Two electrons in a hard sphere of radius 4

In atomic units two electrons have H = −½∇₁² − ½∇₂² + 1/r₁₂, in the continuum ball r < 4, with ψ = 0 at its wall. Enclose E, the second ¹S level.

Bounds are rounded outwards (lower ones, floors and orbital energies down, and upper ones and Ritz values up). Gaps and differences come from the printed numbers.

Inside the ball 1/r₁₂ ≥ 0.125, which leaves independent electrons. Their orbitals, bounded by local energies and named as in hydrogen, put floors under the first levels. The last column is an estimate from above, from the largest basis below.
level | orbitals | their energies | floor | Ritz value
1 | 1s 1s | 0.3084, 0.3084 | 0.7418 | 1.0100
2 | 2p 2p | 0.6309, 0.6309 | 1.3868 | 1.6942
3 | 1s 2s | 0.3084, 1.2337 | 1.6671 | 2.0039
4 | 3d 3d | 1.0380, 1.0380 | 2.2010 | 2.5184
5 | 2s 2s | 1.2337, 1.2337 | 2.5924 | 2.9107
Given a floor ρ under level 3, Temple's inequality is E ≥ ⟨H⟩ − variance/(ρ − ⟨H⟩) for ⟨H⟩ < ρ. Lehmann's method optimizes it, and can use any later floor that exceeds the previous level's Ritz value, as at levels 4 and 5.

Let x₁, x₂ and x₁₂ be the distances in units of the radius. Trial functions are (1 − x₁)(1 − x₂) times a polynomial Q in them.

All Q up to a given degree, with gaps relative to ⟨1/r₁₂⟩ ≈ 0.399:
degree | functions | level whose floor is used | Lehmann lower | Ritz upper | relative gap | seconds, given the integrals
1 | 3 | 4 | −7.0 | 2.04 | 23 | 0.007
2 | 7 | 4 | 1.00 | 1.736 | 1.8 | 0.007
3 | 13 | 4 | 1.616 | 1.7022 | 0.22 | 0.007
4 | 22 | 4 | 1.6887 | 1.69454 | 0.015 | 0.01
5 | 34 | 5 | 1.69341 | 1.694238 | 0.0021 | 0.01
7 | 70 | 5 | 1.6941734 | 1.69417904 | 1.4e-5 | 0.02
9 | 125 | 5 | 1.69417858 | 1.694178823 | 6.1e-7 | 0.03
11 | 203 | 5 | 1.694178773 | 1.694178820 | 1.2e-7 | 0.05
The first of these printed bounds to beat the floor 1.3868 is at degree 3.

At degree 5, keeping only some powers of x₁₂, with the best Ritz value standing for E:
powers | functions | Lehmann | Ritz | E − Lehmann | Ritz − E
0 only | 12 | no bound | 2.0377 | – | 0.34
0, 2, 4 | 20 | 1.60 | 1.7028 | 0.094 | 0.0086
0, 1 | 21 | 1.01 | 1.88 | 0.68 | 0.19

The best function's kinetic energy is 1.295 (uncertified). As the radius varies:
radius | lower | upper
2.4 | 4.249505 | 4.249506
3.2 | 2.520684 | 2.520685
4 | 1.694178 | 1.694179
4.8 | 1.231158 | 1.231159